Density-matrix bounds for HPF⁻ as the P–F bond stretches, (8e, 6o)

The model geometry is Cs, with these bond lengths in Å: P–F 1.73; P–H 1.46. Angle: H–P–F 96°. From there P–F is set to r = 1.5, 1.73, 2.1, 2.5, 2.9 and 3.5 Å, the pieces moving rigidly. At each point H is the Coulomb Hamiltonian of 8 electrons in the 6 natural orbitals of a ¹A′ CASSCF/cc-pVDZ solution, with 9 inner orbitals (6 a′, 3 a″) kept full. This finite model is defined by its integrals in double precision, and its lower bounds say nothing about the continuum.

Orbitals at 1.73 Å (Cs labels; main atomic weights; outer means beyond the valence shells):
1 (a′): mainly s; F 2s 60%, P 3s 30%
2 (a′): mainly s; P 3s 48%, F 2s 30%
3 (a′): F 2p
4 (a′): σ(P–F); F 2p 76%, P 3p 19%
5 (a′): σ*(P–F); P 3p 49%, F 2p 13%, non-valence 28%
6 (a′): outer F p

E(r) is H's lowest singlet eigenvalue, in millihartree (mEh) from −440.728 hartree. The correlation energy will mean its depth below the restricted Hartree–Fock solution of H that is reached from Φ, the closed-shell determinant of these orbitals with most weight in that state. How do the lower bounds hold up along this path, and do MP2 or coupled cluster fall below them?

Energy bounds are rounded outwards (lower ones down, upper ones up), and MP2, CCSD and CCSD(T) energies towards E. The bounds' gaps, and the percentages that follow, come from the printed numbers.

⟨H⟩ is linear in the one- and two-electron density matrices (the moments), so its minimum under conditions that every state obeys is a lower bound, here certified in interval arithmetic. The minimizing moments are called the optimum. With annihilators a, occupations n = a†a and their total N, ⟨B†B⟩ ≥ 0 for any linear combination B of monomials aa (D), a†a† (Q) or a†a (G). For aaa (T1) or a†aa (T2), the three-electron terms cancel in ⟨B†B + BB†⟩ ≥ 0. The moments are spin-invariant, and obey the sum rules ⟨X(N − 8)⟩ = ⟨XS_z⟩ = 0 for X = 1 or a†a.

Full CI gives the trial state Ψ (¹A′), which is numerically exact, so the gaps below are the lower bounds' own slack.
r | natural occupations | weight of Φ | correlation energy | E ≤
1.5 Å | 2.00 2.00 1.99 1.98 0.02 0.01 | 0.99 | 48.3 | −15.340
1.73 Å | 2.00 2.00 1.99 1.98 0.02 0.01 | 0.98 | 54.3 | −54.414
2.1 Å | 2.00 2.00 1.99 1.96 0.04 0.01 | 0.97 | 60.9 | −33.345
2.5 Å | 2.00 2.00 1.99 1.95 0.05 0.01 | 0.97 | 64.1 | 6.812
2.9 Å | 2.00 2.00 1.99 1.94 0.06 0.01 | 0.96 | 64.4 | 40.834
3.5 Å | 2.00 2.00 1.99 1.97 0.03 0.01 | 0.98 | 55.3 | 77.032

Lower bounds, with each gap as a share of the correlation energy:
r | DQ | DQG | DQG+T1 | DQG+T1+T2
1.5 Å | −121.7 (220%) | −16.076 (1.5%) | −15.865 (1.1%) | −15.389 (0.10%)
1.73 Å | −172.1 (217%) | −55.354 (1.7%) | −55.069 (1.2%) | −54.456 (0.077%)
2.1 Å | −156.2 (202%) | −34.611 (2.1%) | −34.147 (1.3%) | −33.368 (0.038%)
2.5 Å | −113.3 (187%) | 5.324 (2.3%) | 5.957 (1.3%) | 6.795 (0.027%)
2.9 Å | −75.7 (181%) | 39.281 (2.4%) | 39.981 (1.3%) | 40.819 (0.023%)
3.5 Å | −38.9 (210%) | 76.001 (1.9%) | 76.401 (1.1%) | 77.018 (0.025%)
mean seconds | 0.06 | 0.1 | 0.2 | 1.3

Next is the DQG optimum, uncertified. An eigenvalue is the least value of a condition's mean square over B with coefficients of norm 1 (– if above −10⁻⁵).
r | DQG gap | largest difference from Ψ's occupations | T1 eigenvalue | T2 eigenvalue | gap closed by T1
1.5 Å | 0.736 | 0.0005 | −0.00025 | −0.00043 | 29%
1.73 Å | 0.940 | 0.0009 | −0.00044 | −0.00076 | 30%
2.1 Å | 1.266 | 0.0018 | −0.00099 | −0.0018 | 37%
2.5 Å | 1.488 | 0.0025 | −0.0013 | −0.0025 | 43%
2.9 Å | 1.553 | 0.0026 | −0.0014 | −0.0027 | 45%
3.5 Å | 1.031 | 0.0016 | −0.00088 | −0.0016 | 39%

At 1.73 Å, Ψ has the leading weights |222200⟩ 0.981, |222020⟩ 0.0080, |221111⟩ 0.0074 (digits are occupations of that point's natural orbitals, in order). The DQG optimum violates T1, for example on orbitals 3 [F 2p], 4 [σ(P–F)], 5 [σ*(P–F)] and 6 [outer F p]. Take B₁ = a₅↓a₄↑a₃↑ and B₂ = a₆↑a₃↓a₃↑ (braces are anticommutators).
rounded mean of | Ψ | DQG
{B₁†, B₁} = n₃↑n₄↑n₅↓ + (1−n₃↑)(1−n₄↑)(1−n₅↓) = 1 − n₃↑ − n₄↑ − n₅↓ + n₃↑n₄↑ + n₃↑n₅↓ + n₄↑n₅↓ | 0.00300 | 0.00285
{B₂†, B₂} = n₃↑n₃↓n₆↑ + (1−n₃↑)(1−n₃↓)(1−n₆↑) | 0.00026 | 0.00002
{B₁†, B₂} = [n₃↑ + (1−n₃↑)]a†₄↑a†₅↓a₆↑a₃↓ = a†₄↑a†₅↓a₆↑a₃↓ | 0.00063 | 0.00061
In the last column the cross term's size exceeds the Cauchy–Schwarz limit √(0.00285×0.00002) = 0.00024. For B = B₁ − 3B₂, ⟨B†B + BB†⟩ = 0.00285 + 9×0.00002 − 6×0.00061 = −0.00063, against 0.00156 in Ψ. Alone, this 2×2 block gives E ≥ −55.342, closing 1.3% of the gap.

That optimum also violates T2, for example on orbitals 3 [F 2p], 5 [σ*(P–F)] and 6 [outer F p]. For B = a†₅↓a₆↑a₃↑, {B†, B} = n₃↑(1−n₅↓)n₆↑ + (1−n₃↑)n₅↓(1−n₆↑) = n₅↓ − n₃↑n₅↓ + n₃↑n₆↑ − n₅↓n₆↑ has the mean 0.00025 in Ψ, but −0.00007 in that optimum. Alone, this inequality gives E ≥ −55.344, closing 1.1% of the gap.

At 2.9 Å, where the DQG gap is largest in mEh, Ψ has the leading weights |222200⟩ 0.962, |222020⟩ 0.026, |221111⟩ 0.0075. The DQG optimum violates T2, for example on orbitals 3 [F 2p], 4 [σ(P–F)], 5 [σ*(P–F)] and 6 [outer F p]. Take B₁ = a†₄↓a₆↑a₅↑, B₂ = a†₅↓a₆↑a₄↑ and B₃ = a†₄↓a₄↑a₃↑.
rounded mean of | Ψ | DQG
{B₁†, B₁} = (1−n₄↓)n₅↑n₆↑ + n₄↓(1−n₅↑)(1−n₆↑) = n₄↓ − n₄↓n₅↑ − n₄↓n₆↑ + n₅↑n₆↑ | 0.9626 | 0.9626
{B₂†, B₂} = n₄↑(1−n₅↓)n₆↑ + (1−n₄↑)n₅↓(1−n₆↑) | 0.0291 | 0.0301
{B₃†, B₃} = n₃↑n₄↑(1−n₄↓) + (1−n₃↑)(1−n₄↑)n₄↓ | 0.0028 | 0.0022
{B₁†, B₂} = −[n₆↑ + (1−n₆↑)]a†₅↑a†₅↓a₄↓a₄↑ = −a†₅↑a†₅↓a₄↓a₄↑ | 0.1592 | 0.1623
{B₁†, B₃} = [(1−n₄↓) + n₄↓]a†₅↑a†₆↑a₄↑a₃↑ = a†₅↑a†₆↑a₄↑a₃↑ | −0.0374 | −0.0380
{B₂†, B₃} = −[n₄↑ + (1−n₄↑)]a†₄↓a†₆↑a₅↓a₃↑ = −a†₄↓a†₆↑a₅↓a₃↑ | −0.0081 | −0.0085
For B = B₁ − 8B₂ − 12B₃, the last column gives ⟨B†B + BB†⟩ = 0.9626 + 64×0.0301 + 144×0.0022 − 16×0.1623 + 24×0.0380 − 192×0.0085 = −0.1110, against 0.0234 in Ψ. Alone, this 3×3 block gives E ≥ 39.612, closing 21% of the gap.

That optimum also violates T1, for example on orbitals 3 [F 2p], 4 [σ(P–F)], 5 [σ*(P–F)] and 6 [outer F p]. Take B₁ = a₅↓a₄↑a₃↑ and B₂ = a₆↑a₃↓a₃↑.
rounded mean of | Ψ | DQG
{B₁†, B₁} = n₃↑n₄↑n₅↓ + (1−n₃↑)(1−n₄↑)(1−n₅↓) = 1 − n₃↑ − n₄↑ − n₅↓ + n₃↑n₄↑ + n₃↑n₅↓ + n₄↑n₅↓ | 0.00351 | 0.00276
{B₂†, B₂} = n₃↑n₃↓n₆↑ + (1−n₃↑)(1−n₃↓)(1−n₆↑) | 0.00019 | −0.00009
{B₁†, B₂} = [n₃↑ + (1−n₃↑)]a†₄↑a†₅↓a₆↑a₃↓ = a†₄↑a†₅↓a₆↑a₃↓ | −0.00054 | −0.00088
The last column's −0.00009 for B₂ is already impossible, and the cross term makes it worse. For B = B₁ + 2B₂, ⟨B†B + BB†⟩ = 0.00276 − 4×0.00009 − 4×0.00088 = −0.00112, against 0.00211 in Ψ. Alone, this 2×2 block gives E ≥ 39.325, closing 2.8% of the gap.

At 3.5 Å, Ψ has the leading weights |222200⟩ 0.977, |222020⟩ 0.012, |221111⟩ 0.0077. The DQG optimum violates T2, for example on orbitals 4 [F 2p], 5 [partly outer] and 6 [outer F p]. Take B₁ = a†₆↓a₆↑a₅↑ and B₂ = a†₄↓a₅↑a₄↑.
rounded mean of | Ψ | DQG
{B₁†, B₁} = n₅↑n₆↑(1−n₆↓) + (1−n₅↑)(1−n₆↑)n₆↓ = n₆↓ + n₅↑n₆↑ − n₅↑n₆↓ − n₆↑n₆↓ | 0.00299 | 0.00288
{B₂†, B₂} = n₄↑(1−n₄↓)n₅↑ + (1−n₄↑)n₄↓(1−n₅↑) | 0.00018 | −0.00002
{B₁†, B₂} = −[n₅↑ + (1−n₅↑)]a†₄↓a†₆↑a₆↓a₄↑ = −a†₄↓a†₆↑a₆↓a₄↑ | −0.00072 | −0.00077
The last column's −0.00002 for B₂ is already impossible, and the cross term makes it worse. For B = B₁ + 3B₂, ⟨B†B + BB†⟩ = 0.00288 − 9×0.00002 − 6×0.00077 = −0.00192, against 0.00029 in Ψ. Alone, this 2×2 block, the better of two tried, gives E ≥ 76.032, closing 3.0% of the gap.

MP2, CCSD (iterated from the CISD amplitudes) and CCSD(T) are floating-point values for the same H, on the restricted Hartree–Fock solution that Φ relaxes to.
r | HOMO–LUMO gap (hartree) | MP2 | CCSD | CCSD(T)
1.5 Å | 1.48 | −8.9 | −15.172 | −15.279
1.73 Å | 1.28 | −47.1 | −54.18 | −54.325
2.1 Å | 1.01 | −25.1 | −32.95 | −33.213
2.5 Å | 0.82 | 15.4 | 7.42 | 6.967
2.9 Å | 0.72 | 48.8 | 41.64 | 40.980
3.5 Å | 0.98 | 82.3 | 77.46 | 77.139
All the values shown lie above the upper bounds, and so above E.

One point's lower bound and another's upper bound enclose E(3.5 Å) − E(1.73 Å), which the trial energies put at 131.446.
conditions | at least | at most | width over that
DQG | 76.001 − (−54.414) = 130.415 | 77.032 − (−55.354) = 132.386 | 1.5%
DQG+T1 | 76.401 − (−54.414) = 130.815 | 77.032 − (−55.069) = 132.101 | 0.98%
DQG+T1+T2 | 77.018 − (−54.414) = 131.432 | 77.032 − (−54.456) = 131.488 | 0.043%
DQG proves that 1.73 Å is the lowest of these points in this orbital space, whereas DQ cannot rule out 1.5 Å, 2.1 Å, 2.5 Å or 2.9 Å.